Relaxation rate of a kinetically constrained three-state chain

In equilibrium the sites of an infinite chain independently hold 0, 1 or 2, with probabilities 1/6, 1/2 and 1/3. Site i is redrawn at rate 1 in the surroundings 0·1, 0·2, 1·1, 2·0, 2·1, 2·2 (the dot is site i), and is frozen otherwise. Bound the generator's gap Δ.

All bounds are rounded outwards (lower ones down, upper ones up). The percentage width comes from the printed bounds.

Minus the generator is H = Σhᵢ, where hᵢ = g(1 − average over site i), and the rate g depends on the context, which is written with a dot for that site. A site with 1 on its right is always mobile, so that string can spread to free any site, and only constants are invariant.

On 2 free sites (in parentheses) between fixed ones, the slowest blocks of H are
0(01,02,11,12,20,21,22)0: [[5,0,−3,0,0,−2,0], [0,5,0,−3,0,0,−2], [−1,0,3,0,0,−2,0], [0,−1,0,3,0,0,−2], [0,0,0,0,5,−3,−2], [−1,0,−3,0,−1,7,−2], [0,−1,0,−3,−1,−3,8]]/6, characteristic polynomial x(3x − 2)(x − 1)²(3x − 4)(3x² − 6x + 1), eigenvalues 0, (3 − √6)/3, 2/3, 1 (×2), 4/3, …
2(00,01,02,10,11,12,20,21,22)0: [[5,0,0,−3,0,0,−2,0,0], [0,5,0,0,−3,0,0,−2,0], [0,0,5,0,0,−3,0,0,−2], [−1,0,0,3,0,0,−2,0,0], [0,−1,0,0,3,0,0,−2,0], [0,0,−1,0,0,3,0,0,−2], [−1,0,0,−3,0,0,9,−3,−2], [0,−1,0,0,−3,0,−1,7,−2], [0,0,−1,0,0,−3,−1,−3,8]]/6, characteristic polynomial x(x − 1)⁴(3x² − 6x + 1)², eigenvalues 0, (3 − √6)/3 (×2), 1 (×4), (3 + √6)/3 (×2)

Upper bounds. A test function Σₓe^(ikx)uₓ gives Δ ≤ f/S, its Dirichlet form over its variance, per site. Below, [w] is 1 where the string w occurs and 0 elsewhere. For u = [12] at k = π, f sums probability × rate × |change|² over one direction of each move that contributes: 0(1→0)2 1/36 × 1/6 × 1; 0(2→1)2 1/54 × 1/2 × 1; 1(2→0)1 1/12 × 1/6 × 1; 1(2→1)1 1/12 × 1/2 × 1; 2(1→0)2 1/18 × 1/6 × 1; 2(2→1)2 1/27 × 1/2 × 1. S is the Fourier sum of the covariances at all distances. The best few distinct bounds from each length of string, with k the best multiple of π/2 or π/3 for each u:
u | mean | covariance at distance 0, 1, … | k | S | f | Δ ≤
[0] | 1/6 | 5/36 | 0 | 5/36 | 65/648 | 13/18
[10] | 1/12 | 11/144, −1/144 | π | 13/144 | 7/144 | 7/13
[12] | 1/6 | 5/36, −1/36 | π | 7/36 | 7/72 | 1/2
[000] | 1/216 | 215/46656, 35/46656, 5/46656 | 0 | 295/46656 | 35/7776 | 42/59
[102] | 1/36 | 35/1296, −1/1296, −1/1296 | π/2 | 37/1296 | 13/648 | 26/37
Optimizing u on 1, 2, 3, 4, 5 sites (2, 6, 18, 54, 162 parameters, 0.1 s) gives Δ ≤ 13/18, 0.339, 0.215, 0.204, 0.203 at k = 0, π, π, π, π.

Lower bounds. Let εₘ be the least nonzero level of m consecutive terms with the worst fixed boundary. Terms more than 1 apart commute, so their products are ≥ 0, and ‖h‖ ≤ 1. Squaring the block and adding its translates, as Knabe did, then gives Δ ≥ (mεₘ − 1)/(m − 1), which no length below makes positive. More flexibly, a semidefinite program makes Σᵢⱼhᵢhⱼ/(m − |i − j|) − γΣhᵢ/m + Y⊗1 − 1⊗Y ≥ 0 on the block, where Y acts on the excited states of m − 1 terms, within each class of strings that they connect. Over all translates Y cancels and only distant products are missing, so H² ≥ γH and Δ ≥ γ.
m | largest matrix | εₘ ≥ | that boundary | unknowns in Y | γ | seconds
2 | 9 | 0.1835 | 0…0 | 18 | fails (≈ −0.43) | 0.04
3 | 27 | 0.0559 | 1…0 | 260 | fails (≈ −0.014) | 0.1
4 | 81 | 0.0496 | 1…0 | 3009 | 0.0293 | 7
5 | 243 | 0.0429 | 2…0 | – | not run | 0.2

What mattered at m = 4. Each version of that inequality is limited by a worst block state (uncertified), whose products at distance 0, 1, … add up to about the best γ, in units of its energy. With Y = 0 it has 14, 47, 37, 2% of its energy on successive terms, whereas Y forces equal shares.
version | % of its energy in the leading contexts | products by distance | γ
Y = 0 | 2·0: 80, 1·1: 15, 2·1: 3, 2·2: 2, the rest: <1 | 1.000, −1.271, 0.024, 0.001 | none
no products beyond distance 1 | 2·0: 77, 2·2: 12, 1·1: 5, 0·2: 4, the rest: 2 | 1.000, −1.151 | none
full | 2·0: 85, 2·2: 6, 1·1: 4, 0·1: 2, the rest: 3 | 1.0000, −1.0943, 0.1169, 0.0067 | 0.0293

So 0.0293 ≤ Δ ≤ 0.203, a width of 86% of the upper bound.